The hyperfine ground state of a quantum dot with 28 nuclei

A spin 1/2, S₁, has H = Σ A S₁·I (model values, MHz) with 4 × ⁷⁵As (I = 3/2, A = 8), 12 × ⁷¹Ga (I = 3/2, A = 4) and 12 × ⁷⁵As (I = 3/2, A = 2). Bound the lowest energy E₀.

Bounds are rounded outwards (lower ones down, upper ones up), term by term in the sums for δ. Errors come from the printed bounds.

E₀ is at least the sum of the minima of H's parts, and for spins a ≤ b a dot product lies between −a(b+1) and ab. Nucleus by nucleus, E₀ ≥ −4×8×(1/2)×(3/2 + 1) − 12×4×(1/2)×(3/2 + 1) − 12×2×(1/2)×(3/2 + 1) = −130.

Call the groups' total spins S₂ to S₄. A star of bonds has no sign problem, so by Perron–Frobenius the ground state has each at its largest size, K = 4×3/2 = 6 for S₂, 12×3/2 = 18 for S₃ and 12×3/2 = 18 for S₄. Lieb–Mattis gives its total spin, S = |6 + 18 + 18 − 1/2| = 83/2. The collinear state gives E₀ ≤ −(1/2)×(8×6 + 4×18 + 2×18) = −78, and group by group E₀ ≥ −8×(1/2)×(6 + 1) − 4×(1/2)×(18 + 1) − 2×(1/2)×(18 + 1) = −85.

Slice the couplings into nested layers, each with one coupling to a sum of spins S(…):
  4 S₁·S₂ ≥ −4×(1/2)×(6 + 1) = −14
  2 S₁·S(2,3) ≥ −2×(1/2)×(24 + 1) = −25
  2 S₁·S(2,3,4) ≥ −2×(1/2)×(42 + 1) = −43
So E₀ ≥ −82.

For spin 1/2 and A > 0 the ground state has every group up and the central spin down, mixed with single flip-flops. Its energy is −ΣAK/2 − δ, where the secular equation reads δ = Σ A²K/(2ΣAK + 2δ − A). Here 2ΣAK = 312 and A²K = 8²×6 = 384, 4²×18 = 288, 2²×18 = 72. The right side falls with δ, so upper and lower bounds alternate, starting from half the largest A:
  δ ≤ 4 gives δ ≥ 384/312 + 288/316 + 72/318 ≥ 1.23 + 0.911 + 0.226 = 2.367
  δ ≥ 2.367 gives δ ≤ 384/308.734 + 288/312.734 + 72/314.734 ≤ 1.244 + 0.921 + 0.229 = 2.394
  δ ≤ 2.394 gives δ ≥ 384/308.788 + 288/312.788 + 72/314.788 ≥ 1.2435 + 0.9207 + 0.2287 = 2.3929
  δ ≥ 2.3929 gives δ ≤ 384/308.7858 + 288/312.7858 + 72/314.7858 ≤ 1.2436 + 0.9208 + 0.2288 = 2.3932
So E₀ ≥ −(312/4 + 2.3932) = −80.3932, and E₀ ≤ −80.3929.

From above, couple spins of sizes a and b to c (a ⊗ b → c), step by step. In a coupled state Sᵢ acts as gᵢS(X) (projection theorem), with g = 1 at first. Joining X to Y adds the energy G times the product S(X)·S(Y), where G = Σ A gᵢgⱼ over the bonds between them:
  Align S(2,3,4) to 42: g = 1/7 for spin 6 and 3/7 for spin 18.
  S₁ with S(2,3,4), 1/2 ⊗ 42 → 83/2: product (1763.75 − 0.75 − 1806)/2 = −21.5, G = 8×(1/7) + 4×(3/7) + 2×(3/7) = 26/7, energy −559/7.
So E₀ ≤ −559/7, with S = 83/2.

Diagonalizing 4 states certifies −80.39307 ≤ E₀ ≤ −80.39306 MHz. Measured from the upper end, and relative to the 2.39306 that it gains below the collinear state, the errors are 2073% for nuclei, 193% for groups, 67% for layers, <0.01% for δ's lower bound on E₀ and 22% for the coupled state. At total Sᶻ = 83/2, ⟨Sᶻ⟩ ≈ −0.485 for S₁, 5.992 for S₂, 17.994 for S₃ and 17.999 for S₄.